A lower bound worked in full for HNCHSH with C–N at 2.1 Å, (4e, 4o)

The model geometry is planar Cs, with these bond lengths in Å: C–N 1.26; C–S 1.77; N–H1 1.02; C–H2 1.10; S–H3 1.35. Angles: S–C–N 131°, H2–C–N 119°, H1–N–C 114°, H3–S–C 97°. Dihedrals: S–C–N–H1 0°, H3–S–C–N 0°. From there C–N is set to 2.1 Å, the pieces moving rigidly. H is the Coulomb Hamiltonian of 4 electrons in the 4 natural orbitals of a ¹A′ CASSCF/cc-pVDZ solution, with 14 inner orbitals (12 a′, 2 a″) kept full.

Orbitals (Cs labels; main atomic weights):
1 (a′): σ(C–N); N 2p 49%, C 2p 34%
2 (a″): π(C–N); N 2p 57%, C 2p 40%
3 (a″): π*(C–N); C 2p 52%, N 2p 42%
4 (a′): σ*(C–N); N 2p 49%, C 2p 30%

With E_pq = Σ_σ a†_pσ a_qσ, and leaving out the constant energy of the nuclei and inner orbitals, H = Σ h_pq E_pq + ½ Σ (pq|rs)(E_pq E_rs − δ_qr E_ps). The integrals below, rounded to whole millihartrees (mEh), define this finite model, whose lower bounds say nothing about the continuum. Those not related to them by permutation symmetry are zero.
h₁₁ = −1726, h₂₂ = −1516, h₃₃ = −1417, h₄₄ = −1526, h₁₄ = −81, h₂₃ = −168
(11|11) = 488, (22|22) = 423, (33|33) = 426, (44|44) = 529, (11|22) = 410, (11|33) = 406, (11|44) = 497, (22|33) = 416, (22|44) = 432, (33|44) = 430
(12|12) = 25, (13|13) = 19, (14|14) = 183, (23|23) = 187, (24|24) = 23, (34|34) = 28
(11|14) = 12, (11|23) = 34, (12|13) = −5, (12|24) = −1, (12|34) = 24, (13|24) = 19, (13|34) = −7, (14|22) = 43, (14|23) = 153, (14|33) = 6, (14|44) = 33, (22|23) = 68, (23|33) = 21, (23|44) = 49, (24|34) = −2

Enclose its lowest singlet energy E by a trial state and a certificate short enough to check.

Energy bounds are rounded outwards (lower ones down, upper ones up), and floors on eigenvalues and the certificate's constant are rounded down. Gaps come from the printed energies.

The determinant Φ with occupations |2200⟩ has E₀ = 2h₁₁ + 2h₂₂ + (11|11) + (22|22) + 4(11|22) − 2(12|12) = −3983. These orthogonal functions have its spin:
E₃₂²Φ/2, with coupling to Φ (23|23) = 187, lies −2h₂₂ + 2h₃₃ − (22|22) + (33|33) − 4(11|22) + 4(11|33) + 2(12|12) − 2(13|13) = 197 above it
E₄₁²Φ/2, with coupling to Φ (14|14) = 183, lies −2h₁₁ + 2h₄₄ − (11|11) + (44|44) − 4(11|22) + 4(22|44) + 2(12|12) − 2(24|24) = 533 above it
E₃₁²E₄₂²Φ/4, with coupling to Φ 0
E₃₂E₄₁Φ, with squared norm 4 and coupling to Φ −2(13|24) + 4(14|23) = 574
On Φ and these, H − E₀ has the lower triangle [0; 187, 197; 183, 0, 533; 0, 183, 187, 716; 574, 564, 564, 574, 2846]. The coefficients 1, −0.48, −0.25, 0.2, −0.08 give E ≤ −3983 − 243.6331/1.3585 ≤ −4162.33. Full CI, which is numerically exact, gives E ≤ −4178.873, so the correlation energy E₀ − E is 195.873 mEh.

On 4 electrons, H is a sum over pairs of K = (h + h′)/3 + v, where h and h′ act on the pair's two electrons and v is their repulsion. A singlet has on average 3 singlet and 3 triplet pairs. Each costs at least K's lowest eigenvalue for its spin (the D condition). The normalized pair 11 has 2×(−1726)/3 + 488 = −662.7, and 12 has (−1726 − 1516)/3 + 410 ± 25. Here are K's blocks, as rounded lower triangles, each with a floor on its eigenvalues that was proved by exact elimination.
Singlet 11, 14, 22, 23, 33, 44: [−662.7; −21.2, −404.0; 25.0, −1.4, −587.7; −7.1, 43.0, 17.0, −374.7; 19.0, −9.9, 187.0, −49.5, −518.7; 183.0, 8.5, 23.0, −2.8, 28.0, −488.3] ≥ −781.0
Singlet 12, 13, 24, 34: [−645.7; −27.0, −622.7; 15.0, 177.0, −559.0; 172.0, −28.0, −9.0, −523.0] ≥ −786.2
Triplet 12, 13, 24, 34: [−695.7; −17.0, −660.7; −17.0, −129.0, −605.0; −134.0, 14.0, −5.0, −579.0] ≥ −793.0
Triplet 14, 23: [−770.0; 5.0, −748.7] ≥ −771.2
So E ≥ −3×786.2 − 3×793.0 = −4737.6, a gap of 285% of the correlation energy.

Holes give the Q condition. The full shell has the Fock elements F₁₁ = −1726 + 488 + 2×410 − 25 + 2×406 − 19 + 2×497 − 183 = 1161, F₂₂ = −1516 + 423 + 2×410 − 25 + 2×416 − 187 + 2×432 − 23 = 1188, F₃₃ = −1417 + 426 + 2×406 − 19 + 2×416 − 187 + 2×430 − 28 = 1279, F₄₄ = −1526 + 529 + 2×497 − 183 + 2×432 − 23 + 2×430 − 28 = 1487, F₁₄ = 70 and F₂₃ = 94, and the energy tr(h + F) = −1070. Its 4 holes have −F for h and the same repulsion, and form 3 singlet and 3 triplet pairs.
Singlet 11, 14, 22, 23, 33, 44: [−286.0; −16.0, −202.7; 25.0, −1.4, −369.0; −7.1, 43.0, 51.9, −219.3; 19.0, −9.9, 187.0, −14.6, −426.7; 183.0, 13.7, 23.0, −2.8, 28.0, −462.3] ≥ −595.1
Singlet 12, 13, 24, 34: [−348.0; −2.3, −388.3; 18.7, 177.0, −436.7; 172.0, −24.3, 15.7, −464.0] ≥ −604.4
Triplet 12, 13, 24, 34: [−398.0; 7.7, −426.3; −20.7, −129.0, −482.7; −134.0, 10.3, 19.7, −520.0] ≥ −612.5
Triplet 14, 23: [−568.7; 5.0, −593.3] ≥ −594.4
So E ≥ −1070 − 3×604.4 − 3×612.5 = −4720.7, a gap of 277%.

Subtracting squares first does better. Let γ_pq = ⟨E_pq⟩ and Γ_pq,rs = Σ_στ ⟨a†_pσ a†_qτ a_sτ a_rσ⟩ = Γ_qp,sr = Γ_rs,pq in a real state, so that ⟨H⟩ = Σ h_pq γ_pq + ½ Σ (pr|qs) Γ_pq,rs. ‖B‖² is ⟨B†B⟩ summed over any spin components, P†_pq = a†_p↑a†_q↓ + a†_q↑a†_p↓ (one term if p = q), and T†_pq creates a normalized triplet pair.
s₁ = ‖E₁₄ + 0.76E₂₃ + 0.62E₃₂ + 0.39E₄₁‖² = 0.1521γ₁₁ + 0.3844γ₂₂ + 0.5776γ₃₃ + γ₄₄ + 1.1521Γ₁₄,₄₁ + 0.962Γ₂₃,₃₂ + 0.78Γ₁₁,₄₄ + 1.8328Γ₁₂,₄₃ + 2.0036Γ₁₃,₄₂ + 0.9424Γ₂₂,₃₃
s₂ = ‖T†₁₄‖² = 3 − 1.5γ₁₁ − 1.5γ₄₄ + 0.5Γ₁₄,₁₄ − 0.5Γ₁₄,₄₁
s₃ = ‖P†₂₂ + 0.82P†₂₃ + 0.35P†₃₃‖² = 2.4673 − 1.6724γ₂₂ − 0.7949γ₃₃ − 2.214γ₂₃ + 0.5Γ₂₂,₂₂ + 0.6724Γ₂₃,₂₃ + 0.6724Γ₂₃,₃₂ + 0.06125Γ₃₃,₃₃ + 1.64Γ₂₂,₂₃ + 0.35Γ₂₂,₃₃ + 0.574Γ₂₃,₃₃
s₄ = ‖P†₁₂ − 0.65P†₁₃ + 0.47P†₃₄‖² = 3.2868 − 1.4225γ₁₁ − γ₂₂ − 0.6434γ₃₃ − 0.2209γ₄₄ + 0.611γ₁₄ + 1.3γ₂₃ + Γ₁₂,₁₂ + Γ₁₂,₂₁ + 0.4225Γ₁₃,₁₃ + 0.4225Γ₁₃,₃₁ + 0.2209Γ₃₄,₃₄ + 0.2209Γ₃₄,₄₃ − 1.3Γ₁₂,₁₃ − 1.3Γ₁₂,₃₁ + 0.94Γ₁₂,₃₄ + 0.94Γ₁₂,₄₃ − 0.611Γ₁₃,₃₄ − 0.611Γ₁₃,₄₃
s₅ = ‖P†₁₁ + 0.61P†₂₂ + 0.33P†₄₄ + 0.31P†₃₃‖² = 1.5771 − γ₁₁ − 0.3721γ₂₂ − 0.0961γ₃₃ − 0.1089γ₄₄ + 0.5Γ₁₁,₁₁ + 0.18605Γ₂₂,₂₂ + 0.04805Γ₃₃,₃₃ + 0.05445Γ₄₄,₄₄ + 0.61Γ₁₁,₂₂ + 0.31Γ₁₁,₃₃ + 0.33Γ₁₁,₄₄ + 0.1891Γ₂₂,₃₃ + 0.2013Γ₂₂,₄₄ + 0.1023Γ₃₃,₄₄
s₆ = ‖P†₁₁ − 0.42P†₁₄ + 0.3P†₄₄‖² = 1.4428 − 1.1764γ₁₁ − 0.2664γ₄₄ + 1.092γ₁₄ + 0.5Γ₁₁,₁₁ + 0.1764Γ₁₄,₁₄ + 0.1764Γ₁₄,₄₁ + 0.045Γ₄₄,₄₄ − 0.84Γ₁₁,₁₄ + 0.3Γ₁₁,₄₄ − 0.252Γ₁₄,₄₄
s₇ = ‖E₁₄ − 0.37E₃₃ + 0.35E₄₁ + 0.23E₃₂‖² = 0.1225γ₁₁ + 0.0529γ₂₂ + 0.1369γ₃₃ + γ₄₄ − 0.1702γ₂₃ + 1.1225Γ₁₄,₄₁ + 0.0529Γ₂₃,₃₂ + 0.1369Γ₃₃,₃₃ + 0.7Γ₁₁,₄₄ + 0.46Γ₁₂,₄₃ + 0.161Γ₁₃,₄₂ − 0.999Γ₁₃,₄₃ − 0.1702Γ₂₃,₃₃
s₈ = ‖E₃₄ − 0.91E₂₄ + 0.76E₂₁‖² = 0.5776γ₁₁ + 1.8281γ₄₄ − 1.3832γ₁₄ + 0.5776Γ₁₂,₂₁ + 0.8281Γ₂₄,₄₂ + Γ₃₄,₄₃ − 1.3832Γ₁₂,₂₄ + 1.52Γ₁₃,₂₄ − 1.82Γ₂₄,₄₃
s₉ = ‖P†₁₃ + 0.63P†₁₂ + 0.05P†₃₄‖² = 2.7988 − 1.3969γ₁₁ − 0.3969γ₂₂ − 1.0025γ₃₃ − 0.0025γ₄₄ − 0.1γ₁₄ − 1.26γ₂₃ + 0.3969Γ₁₂,₁₂ + 0.3969Γ₁₂,₂₁ + Γ₁₃,₁₃ + Γ₁₃,₃₁ + 0.0025Γ₃₄,₃₄ + 0.0025Γ₃₄,₄₃ + 1.26Γ₁₂,₁₃ + 1.26Γ₁₂,₃₁ + 0.063Γ₁₂,₃₄ + 0.063Γ₁₂,₄₃ + 0.1Γ₁₃,₃₄ + 0.1Γ₁₃,₄₃

In ⟨H⟩ − 135s₁ − 60.5s₂ − 48.7s₃ − 19.5s₄ − 32s₅ − 49.9s₆ − 44s₇ − 13s₈ − 9s₉, these coefficients change:
constant: −3×60.5 − 2.4673×48.7 − 3.2868×19.5 − 1.5771×32 − 1.4428×49.9 − 2.7988×9 ≥ −513.41
γ₁₁: −1726 − 0.1521×135 + 1.5×60.5 + 1.4225×19.5 + 32 + 1.1764×49.9 − 0.1225×44 − 0.5776×13 + 1.3969×9 ≈ −1537.67
γ₂₂: −1516 − 0.3844×135 + 1.6724×48.7 + 19.5 + 0.3721×32 − 0.0529×44 + 0.3969×9 ≈ −1453.8
γ₃₃: −1417 − 0.5776×135 + 0.7949×48.7 + 0.6434×19.5 + 0.0961×32 − 0.1369×44 + 1.0025×9 ≈ −1437.64
γ₄₄: −1526 − 135 + 1.5×60.5 + 0.2209×19.5 + 0.1089×32 + 0.2664×49.9 − 44 − 1.8281×13 + 0.0025×9 ≈ −1616.91
γ₁₄: −162 − 0.611×19.5 − 1.092×49.9 + 1.3832×13 + 0.1×9 ≈ −209.52
γ₂₃: −336 + 2.214×48.7 − 1.3×19.5 + 0.1702×44 + 1.26×9 ≈ −234.7
Γ₁₁,₁₁: 244 − 0.5×32 − 0.5×49.9 = 203.05
Γ₁₂,₁₂: 410 − 19.5 − 0.3969×9 ≈ 386.93
Γ₁₂,₂₁: 25 − 19.5 − 0.5776×13 − 0.3969×9 ≈ −5.58
Γ₁₃,₁₃: 406 − 0.4225×19.5 − 9 ≈ 388.76
Γ₁₃,₃₁: 19 − 0.4225×19.5 − 9 ≈ 1.76
Γ₁₄,₁₄: 497 − 0.5×60.5 − 0.1764×49.9 ≈ 457.95
Γ₁₄,₄₁: 183 − 1.1521×135 + 0.5×60.5 − 0.1764×49.9 − 1.1225×44 ≈ −0.48
Γ₂₂,₂₂: 211.5 − 0.5×48.7 − 0.18605×32 ≈ 181.2
Γ₂₃,₂₃: 416 − 0.6724×48.7 ≈ 383.25
Γ₂₃,₃₂: 187 − 0.962×135 − 0.6724×48.7 − 0.0529×44 ≈ 22.06
Γ₂₄,₄₂: 23 − 0.8281×13 ≈ 12.23
Γ₃₃,₃₃: 213 − 0.06125×48.7 − 0.04805×32 − 0.1369×44 ≈ 202.46
Γ₃₄,₃₄: 430 − 0.2209×19.5 − 0.0025×9 ≈ 425.67
Γ₃₄,₄₃: 28 − 0.2209×19.5 − 13 − 0.0025×9 ≈ 10.67
Γ₄₄,₄₄: 264.5 − 0.05445×32 − 0.045×49.9 ≈ 260.51
Γ₁₁,₁₄: 24 + 0.84×49.9 ≈ 65.92
Γ₁₁,₂₂: 25 − 0.61×32 = 5.48
Γ₁₁,₃₃: 19 − 0.31×32 = 9.08
Γ₁₁,₄₄: 183 − 0.78×135 − 0.33×32 − 0.3×49.9 − 0.7×44 = 21.37
Γ₁₂,₁₃: 68 + 1.3×19.5 − 1.26×9 = 82.01
Γ₁₂,₂₄: −2 + 1.3832×13 ≈ 15.98
Γ₁₂,₃₁: −10 + 1.3×19.5 − 1.26×9 = 4.01
Γ₁₂,₃₄: 38 − 0.94×19.5 − 0.063×9 ≈ 19.1
Γ₁₂,₄₃: 306 − 1.8328×135 − 0.94×19.5 − 0.46×44 − 0.063×9 ≈ 19.44
Γ₁₃,₂₄: 48 − 1.52×13 = 28.24
Γ₁₃,₃₄: −14 + 0.611×19.5 − 0.1×9 ≈ −2.99
Γ₁₃,₄₂: 306 − 2.0036×135 − 0.161×44 = 28.43
Γ₁₃,₄₃: 12 + 0.611×19.5 + 0.999×44 − 0.1×9 ≈ 66.97
Γ₁₄,₄₄: 66 + 0.252×49.9 ≈ 78.57
Γ₂₂,₂₃: 136 − 1.64×48.7 ≈ 56.13
Γ₂₂,₃₃: 187 − 0.9424×135 − 0.35×48.7 − 0.1891×32 ≈ 36.68
Γ₂₂,₄₄: 23 − 0.2013×32 ≈ 16.56
Γ₂₃,₃₃: 42 − 0.574×48.7 + 0.1702×44 ≈ 21.54
Γ₂₄,₄₃: −4 + 1.82×13 = 19.66
Γ₃₃,₄₄: 28 − 0.1023×32 ≈ 24.73
Sharing each, unrounded, among its equal moments gives new integrals, and a new K.
Singlet 11, 14, 22, 23, 33, 44: [−619.01; −2.78, −594.05; 5.48, −1.41, −606.80; −7.07, 43.00, −15.63, −558.50; 9.08, −9.90, 36.68, −40.09, −553.52; 21.37, 6.18, 16.56, −2.83, 24.73, −556.91] ≥ −626.34
Singlet 12, 13, 24, 34: [−615.81; 3.89, −601.25; 16.07, 28.34, −579.33; 19.27, −2.93, 19.71, −581.84] ≥ −626.03
Triplet 12, 13, 24, 34: [−604.65; −0.12, −604.77; −0.09, −0.10, −603.80; −0.17, −0.06, 0.05, −603.18] ≥ −604.88
Triplet 14, 23: [−593.10; 5.00, −602.62] ≥ −604.77
So E ≥ −513.41 − 3×626.34 − 3×604.88 = −4207.07, a gap of 14%, and with the short trial state −4207.07 ≤ E ≤ −4162.33.

What each square buys, with the weights optimized afresh each time:
square | E ≥ with those up to it | E ≥ with all but it
s₁ | −4359.3 | −4651
s₂ | −4315.1 | −4261.1
s₃ | −4279.0 | −4264.0
s₄ | −4259.2 | −4230.3
s₅ | −4239.4 | −4229.6
s₆ | −4234.4 | −4237.1
s₇ | −4225.8 | −4228.4
s₈ | −4218.5 | −4223.7
s₉ | −4205.3 | −4218.5

A semidefinite program over all squares of aa, a†a† and a†a (DQG) certifies −4185.22 (a gap of 3.2%, in 0.01 s). Adding T1 and T2′, the sums of two squares of cubic operators whose three-electron terms cancel, gives −4179.989 (a gap of 0.57%, in 0.04 s).